A moment bootstrap for the Hubbard model on the three-leg ladder at n = 2/3

Spin-½ electrons move on an infinite one-dimensional lattice with sites A, B and C in each cell. Each cell's bonds, with the far end's cell offset in brackets, are of three types:
  α (legs): A–A(1), C–C(1)
  β (legs): B–B(1)
  γ (rungs): A–B, B–C
Coordination numbers are 3 for A and C, and 4 for B.

  H = −Σ_bonds t T_ij + Σ_sites U d_i,

with T_ij = Σ_σ (c†_iσ c_jσ + h.c.), n_i = n_i↑ + n_i↓ and d_i = n_i↑ n_i↓. Here t = 1 and U = 12. There are n = 2/3 electrons per site, or 2 per cell, and e is the ground-state energy per site. Which families of operators raise the lower bound on e most?

Bounds on e are rounded outwards (lower ones down, upper ones up). Gaps and percentages come from the rounded bounds.

For any operators O_a, the matrix ⟨O_a† O_b⟩ is positive semidefinite. The expectation values (moments) of a ground state averaged over the symmetries of H obey this. So the least energy of all symmetric moments that do, and that have the given density, is a lower bound, which a sum of squares certifies. Sites are named by position, so B1 is site B of cell 1. The equations of motion
  [c↑(A1), H] = −[c↑(A0) + c↑(B1) + c↑(A2)] + 12 n↓(A1) c↑(A1),
  [c↑(B1), H] = −[c↑(B0) + c↑(A1) + c↑(C1) + c↑(B2)] + 12 n↓(B1) c↑(B1)
suggest which O to try.

Positive density matrices on single bonds, kept throughout, give e ≥ −1.6134. At that optimum the amplitudes g = ⟨c†_i↑ c_j↑⟩ around site B have Σg² = 2 × 0.3148² + 2 × 0.2955² ≈ 0.373, above Pauli's limit ⟨n↑⟩(1 − ⟨n↑⟩) = 0.361 × 0.639 ≈ 0.231. Operators are taken from windows: those of radius 0 to 3, counted in bonds, around the sites A0 B0 hold 2, 7, 13 and 19 sites. Taking as O every c_i and c†_i in the largest window gives −1.3524. That optimum has Σg² = 2 × 0.192² + 2 × 0.205² ≈ 0.158. The site is empty, spin up, spin down or doubly occupied with probabilities 0.3028, 0.3475, 0.3475 and 0.0022, for which Cauchy–Schwarz allows 0.3475(√0.3028 + √0.0022)² ≈ 0.124, so no state has these moments. Adding b_iσ = (2n_i,−σ − 1)c_iσ gives −1.0937. With windows of radius 0, 1, 2 and 3 this bound is −1.6134, −1.1778, −1.1102 and −1.0937.

Upper bounds come from trial states. Uncorrelated sites, filled at random so as to minimize just the on-site terms, have energy 0. A Hartree–Fock state (local spins up to 0.35, a net spin of 0.33 per site) gives e ≤ −0.6869. Matrix-product states of bond dimension 16, 40 and 100 give e ≤ −0.8094, −0.8467 and −0.8617. A gap is the distance from a lower bound to −0.8617, relative to the energy 0.8617 gained over the uncorrelated sites.

Each round now tries every remaining family and keeps the best. One-site operators fill the window of radius 2, and the others that of radius 1, which has 8 bonds. Here a pair i, j is a bond; a triple i, j, k is any three connected sites; l is two bonds from i; ñ_i = n_i − 1; S is the spin. Adjoints and all spin components are included. The 4-site ρ is the density matrix of the sites A0 B0 A1 B1. A ground state also has ⟨[H, O]⟩ = 0, which is tried for number-conserving O of low degree whose equation needs no new moments. Trials above a size limit were skipped. Each entry is the rise of the rounded lower bound, in percent of the distance 0.2320 from −1.0937 to the upper bound, and 0 stands for anything under 0.05.
family | new moments at first | round 1 | round 2 | round 3 | round 4 | round 5
{n_i, n_i², S_i, c†_i c_j} | 168 | 0.3 | 0 | 0 | 0 | 0.3
{c_i c_i, c_i c_j} | 61 | 0 | 0 | 0 | 0 | 0
ñ_i c_j | 161 | 10.3 | 3.6 | 3.9 | 3.2 | kept
S_i c_j | 187 | 33.1 | kept | kept | kept | kept
c†_i c_j c_j | 160 | 1.9 | 2.5 | 0.4 | 0.3 | not tried
S_i S_j | 30 | 0.1 | 0 | 0 | 0 | 0
S_i b_j | 187 | 18.1 | 9.9 | kept | kept | kept
c_i c_j c_k | 271 | 0 | 0 | 0 | 0 | 0
S_i c_l | 249 | 9.7 | 8.2 | 4.6 | kept | kept
4-site ρ | 478 | 13.4 | 1.1 | 1.9 | 2.1 | not tried
⟨[H, O]⟩ = 0 | 0 | 0.1 | 0.1 | 0 | 0.1 | 0.1
Most of what 4-site ρ offered in round 1 is also supplied by S_i c_j.

In the ladder each row adds to those above it. The last columns are some uncertified means at one optimum. Sums and limits use their unrounded values.
added | moments | largest matrix | seconds for this solve alone | lower bound | gap | d_i on A and C | d_i on B | T_ij on α | T_ij on β | T_ij on γ | Σg² | its Cauchy–Schwarz limit
bonds only | 30 | 4 | <0.1 | −1.6134 | 87% | 0.021 | 0.043 | 1.121 | 1.259 | 1.182 | 0.373 | 0.191
c_i | 52 | 19 | <0.1 | −1.3524 | 57% | 0.003 | 0.002 | 0.876 | 0.768 | 0.822 | 0.158 | 0.124
b_i | 102 | 38 | <0.1 | −1.0937 | 27% | 0.005 | 0.008 | 0.779 | 0.644 | 0.643 | 0.103 | 0.145
S_i c_j | 289 | 54 | 0.2 | −1.0168 | 18% | 0.008 | 0.010 | 0.738 | 0.619 | 0.631 | 0.098 | 0.154
S_i b_j | 550 | 70 | 0.5 | −0.9938 | 15% | 0.010 | 0.012 | 0.735 | 0.625 | 0.631 | 0.099 | 0.158
S_i c_l | 966 | 88 | 1 | −0.9832 | 14% | 0.009 | 0.011 | 0.730 | 0.628 | 0.612 | 0.096 | 0.157
ñ_i c_j | 1281 | 104 | 2 | −0.9757 | 13% | 0.010 | 0.011 | 0.727 | 0.626 | 0.608 | 0.095 | 0.157
{n_i, n_i², S_i, c†_i c_j} | 1395 | 104 | 3 | −0.9750 | 13% | 0.010 | 0.011 | 0.727 | 0.625 | 0.607 | 0.095 | 0.157
all the others at once | 2264 | 120 | 7 | −0.9713 | 13% | 0.010 | 0.012 | 0.731 | 0.624 | 0.610 | 0.095 | 0.159
A spin with four neighbours has Σ_j S_i·S_j ≥ −1.5. In the row 'b_i', site B holds a spin with probability 0.666, which allows −0.999, yet the sum is −1.191. The later rows respect this to 0.01 at that site.

From the bound −0.9750 after round 5, leaving out c_i costs 0.1476; b_i costs 0.1228; S_i c_j costs 0.0515; S_i b_j costs 0.0167; S_i c_l costs 0.0098; ñ_i c_j costs 0.0081; {n_i, n_i², S_i, c†_i c_j} costs 0.0007.

The gap 0.1096 of the best bound splits among the terms of H by the difference of their uncertified means:
term | coefficient per site | mean in the bound | in the best trial state | part of the gap
d_i on A and C | 8 | 0.01037 | 0.01069 | 0.003
d_i on B | 4 | 0.01186 | 0.01181 | −0.0002
T_ij on α bonds | −2/3 | 0.73089 | 0.59392 | 0.091
T_ij on β bonds | −1/3 | 0.62360 | 0.49085 | 0.044
T_ij on γ bonds | −2/3 | 0.60971 | 0.65242 | −0.028

Result: −0.9713 ≤ e ≤ −0.8617, a gap of 13%. The best mean-field energy found, −0.6869, is too high by 0.1748 to 0.2844.